Effective mass along ∇x from the ground state's density, in a body-centred orthorhombic lattice with space group Ibca

In the infinite continuum, H = −∇² + (∇²√ρ)/√ρ has ground state √ρ, where

ρ = 1 + 0.7 C₁ + 0.7 C₂
C₁ = sin 2x cos y sin z
C₂ = sin x sin 2y cos z

The coordinates are the phases of the reciprocal basis vectors, in which ∇² = ∂x² + 1.5∂y² + 2∂z². For small k along ∇x the lowest band is φ|k|². Bound φ = m/m*, which is also a mean-field condensate's superfluid fraction at this density.

Bounds are rounded outwards (lower ones down, upper ones up). Percentages come from the printed numbers.

For periodic u, the state √ρ exp(iκ(x + u)) has energy κ²J, where J = ⟨ρ|∇(x + u)|²⟩ is a mean over the cell. The best u is exact to order κ², so φ = min J. Subdividing the cell proves 0.23 ≤ ρ ≤ 1.77, so φ ≥ 0.23. By Cauchy–Schwarz, any conserved current also gives a lower bound. A uniform one gives φ ≥ 1/⟨1/ρ⟩ ≥ 0.84, and straight streamlines (Leggett) the mean of each line's harmonic mean, φ ≥ 0.85. At fixed x, ρ averages to 1, so no u(x) improves on φ ≤ 1.

Any u has a residual r = ∇·ρ∇(x + u), and correcting it would lower J by exactly ⟨r (−∇·ρ∇)⁻¹ r⟩. Replacing ρ there by its extremes puts the minimum between J − R/0.23 and J − R/1.77, where R = ⟨r (−∇²)⁻¹ r⟩. These 14 waves are needed, with −∇²f = tf:

wave | t | mean square
f₁ = cos 2x cos y sin z | 7.5 | 1/8
f₂ = cos x sin 2y cos z | 9 | 1/8
f₃ = sin 2x | 4 | 1/2
f₄ = sin x sin y sin 2z | 10.5 | 1/8
f₅ = sin 2x cos 2z | 12 | 1/4
f₆ = sin 4x | 16 | 1/2
f₇ = sin 3x sin y sin 2z | 18.5 | 1/8
f₈ = sin 4x cos 2y | 22 | 1/4
f₉ = sin x sin 3y sin 2z | 22.5 | 1/8
f₁₀ = sin 4x cos 2z | 24 | 1/4
f₁₁ = sin 2x cos 4y | 28 | 1/4
f₁₂ = sin 4x cos 2y cos 2z | 30 | 1/8
f₁₃ = sin 3x sin 3y sin 2z | 30.5 | 1/8
f₁₄ = sin 2x cos 4y cos 2z | 36 | 1/8

∇x·∇C₁ = 2 f₁ and ∇x·∇C₂ = f₂. So u = 0 has r = 1.4 f₁ + 0.7 f₂ and R = 1.4²×(1/8)/7.5 + 0.7²×(1/8)/9 ≈ 0.03947, giving 0.828 ≤ φ ≤ 0.978, which gains nothing from below. Next vary u in f₁ and f₂.

−∇·(C₁∇f₁) = f₆ + (11/8) f₈ − (3/2) f₁₀ − (15/8) f₁₂
−∇·(C₂∇f₁) = −(9/16) f₄ + (17/16) f₇ − (21/16) f₉ + (29/16) f₁₃
−∇·(C₁∇f₂) = (3/4) f₄ + (5/4) f₇ + (3/2) f₉ + 2 f₁₃
−∇·(C₂∇f₂) = (1/4) f₃ + (3/4) f₅ − (7/4) f₁₁ − (9/4) f₁₄

With coefficients c₁ and c₂, J = 1 − 0.35 c₁ − 0.175 c₂ + 0.9375 c₁² + 1.125 c₂². Near its minimum, u = 0.19 f₁ + 0.08 f₂ has J ≈ 0.96054 and
r = −0.025 f₁ − 0.02 f₂ − 0.014 f₃ + 0.0328125 f₄ − 0.042 f₅ − 0.133 f₆ − 0.2113125 f₇ − 0.182875 f₈ + 0.0905625 f₉ + 0.1995 f₁₀ + 0.098 f₁₁ + 0.249375 f₁₂ − 0.3530625 f₁₃ + 0.126 f₁₄.
Then R ≈ 0.002696 (its largest parts being 21% from f₆, 19% from f₁₃ and 15% from f₁₀), so 0.948 ≤ φ ≤ 0.960. The best u has the symmetry of ∇x·∇ρ, and all such waves up to a cutoff give:

symmetrized waves in u | J ≤ | φ ≥ | φ ≤ | width/(1 − φ) | time
4 with t ≤ 9 | 0.9606 | 0.9493 | 0.9591 | 23% | 0.9 ms
9 with t ≤ 16 | 0.9600 | 0.9509 | 0.9588 | 19% | 0.6 ms
20 with t ≤ 25 | 0.9588 | 0.9539 | 0.9582 | 10% | 20 ms
44 with t ≤ 43.5 | 0.95755 | 0.95684 | 0.95746 | 1.5% | 2 ms
97 with t ≤ 74 | 0.957353 | 0.957258 | 0.957341 | 0.19% | 2 ms
218 with t ≤ 127.5 | 0.9573260 | 0.9573156 | 0.9573247 | 0.021% | 28 ms
480 with t ≤ 216 | 0.95732271 | 0.95732208 | 0.95732263 | 0.0013% | 47 ms

So 1.04457992 ≤ m*/m ≤ 1.04458053. Second order in ρ − 1 gives 1 − 0.03947, which is provably too high, by about 7.5% of 1 − φ. Along ∇y, φ lies in [0.9420, 0.9421], so that direction is heavier. Along ∇z, φ lies in [0.9676, 0.9677], so that direction is lighter.

Changing the modulation gives:

ρ | second order | certified φ
1 + 0.35 C₁ + 0.35 C₂ | 0.9901 | [0.9899, 0.9900]
1 + 0.7 C₂ | 0.9932 | [0.9929, 0.9930]
1 + 0.7 C₁ | 0.9673 | [0.9655, 0.9656]